A particle in a polyomino of 14 squares

A B C D ·
E F G H I
J K L M N

A to N are unit squares. Bound the lowest eigenvalue λ of the continuum −∇² in the lettered region, with ψ = 0 on its walls. Where is the coarse lower bound's slack?

Bounds are rounded outwards (lower ones down, upper ones up). Gaps come from the printed bounds.

Enlarging the region lowers λ, so the enclosing 5×3 box gives λ ≥ π²(1/25 + 1/9) ≥ 1.491. Rounding it into a disc of the same area 14 also lowers it (Faber–Krahn), so λ ≥ 2.4048²π/14 ≥ 1.297. Along a wall-to-wall chord of length ℓ, the kinetic energy is at least π²/ℓ² per unit probability. Summed over the axis-parallel chords through a point, 1/ℓ² is 1/25 + 1/9 = 34/225 in E, F, G, H, J, K, L and M; 1/16 + 1/9 = 25/144 in A, B, C and D; 1/25 + 1/4 = 29/100 in I and N. So λ ≥ 34π²/225 ≥ 1.491.

The inscribed 4×3 rectangle ABCDEFGHJKLM gives λ ≤ 25π²/144 ≤ 1.714. A better trial state mixes the normalized ground states of two rectangles, each extended by zero: u₁ on ABCDEFGHJKLM (4×3, level 1.714) and u₂ on EFGHIJKLMN (5×2, level 2.863). Where they overlap, (∫uᵢuⱼ, ∫∇uᵢ·∇uⱼ) is (0.753, 1.13) for u₁u₂. These are rounded to the safe side, and ψ = 20u₁ + 3u₂ has ∫ψ² ≥ 499.36 and ∫|∇ψ|² ≤ 846.967, so λ ≤ 1.697.

Hersch's method gives each shared edge its own number p, and adds p∫ψ² over that edge to the energy on one side and −p∫ψ² on the other, which changes nothing in total. Each square then separates into intervals with these Robin coefficients at their ends (∞ at walls), and λ is at least the lowest square's level. The table gives each interval's two coefficients and its ground state, with rounded constants and coordinates measured within the square, and adds up the exact levels, each rounded down.

square | x ends: ground state | y ends: ground state | level ≥
A | (∞, −0.83): sin(0.702x) | (−0.6, ∞): sin(1.05(1−y)) | 0.492 + 1.108 = 1.600
B | (0.83, −0.11): cos(0.710x − 0.86) | (−0.61, ∞): sin(1.04(1−y)) | 0.503 + 1.082 = 1.585
C | (0.11, 0.46): cos(0.720x − 0.15) | (−0.61, ∞): sin(1.04(1−y)) | 0.518 + 1.082 = 1.600
D | (−0.46, ∞): sin(1.21(1−x)) | (−0.95, ∞): sin(0.385(1−y)) | 1.455 + 0.148 = 1.603
E | (∞, −0.83): sin(0.702x) | (0.6, 0.6): cos(1.04y − 0.52) | 0.492 + 1.089 = 1.581
F | (0.83, −0.12): cos(0.700x − 0.87) | (0.6, 0.61): cos(1.05y − 0.52) | 0.490 + 1.097 = 1.587
G | (0.12, 0.42): cos(0.705x − 0.17) | (0.59, 0.61): cos(1.04y − 0.51) | 0.497 + 1.088 = 1.585
H | (−0.42, 1.52): sin(0.579(1−x) + 0.36) | (0.49, 0.95): cos(1.12y − 0.41) | 0.335 + 1.249 = 1.584
I | (−1.52, ∞): sinh(1.32(1−x)) | (0.47, ∞): sin(1.82(1−y)) | −1.732 + 3.323 = 1.591
J | (∞, −0.83): sin(0.702x) | (∞, −0.6): sin(1.05y) | 0.492 + 1.108 = 1.600
K | (0.83, −0.13): cos(0.691x − 0.88) | (∞, −0.6): sin(1.05y) | 0.477 + 1.108 = 1.585
L | (0.13, 0.35): cos(0.672x − 0.19) | (∞, −0.59): sin(1.06y) | 0.451 + 1.133 = 1.584
M | (−0.35, 0.94): sin(0.466(1−x) + 0.46) | (∞, −0.49): sin(1.18y) | 0.217 + 1.382 = 1.599
N | (−0.94, ∞): sin(0.422(1−x)) | (∞, −0.47): sin(1.20y) | 0.177 + 1.431 = 1.608

Hence λ ≥ 1.581, set by E. Subdividing tightens this. Each row below uses the optimal p on its grid for the lower bound, and Rayleigh–Ritz with piecewise biquadratic functions for the upper one. Graded parts grow as 1:3:5:… from both ends.

parts per side | numbers p | functions | lower | upper | gap/upper | time
1 | 20 | 41 | 1.589 | 1.616 | 1.7% | 8 ms
2 equal | 96 | 193 | 1.598 | 1.612 | 0.87% | 20 ms
4 equal | 416 | 833 | 1.6046 | 1.6107 | 0.38% | 30 ms
8 equal | 1728 | 3457 | 1.6076 | 1.6103 | 0.17% | 0.1 s
8 graded | 1728 | 3457 | 1.6086 | 1.6101 | 0.093% | 0.1 s
16 graded | 7040 | 14081 | 1.60956 | 1.60997 | 0.025% | 0.6 s

The certificate's 1.581 closes 76% of the gap between the chords' 1.491 and the upper bound 1.60997.

With undivided squares, the best p makes all 14 levels equal, and their Lagrange multipliers act as probabilities. On the best trial state the 14 inequalities have a total slack of 1.60997 − 1.589 ≈ 0.021. The shares, uncertified, are:

square | multiplier | trial probability | slack
G | 24.9% | 25.1% | 1.9%
F | 19.7% | 20.6% | 0.3%
H | 11.4% | 10.3% | 72.6%
L | 8.2% | 8.4% | 0.3%
C | 7.9% | 7.7% | 1.4%
K | 6.4% | 6.7% | <0.1%
B | 6.3% | 6.5% | 0.1%
E | 4.0% | 4.2% | <0.1%
M | 4.4% | 4.1% | 2.1%
D | 2.5% | 2.3% | 10.0%
J, A (each) | 1.3% | 1.4% | <0.1%
I | 1.0% | 0.8% | 10.6%
N | 0.7% | 0.5% | 0.7%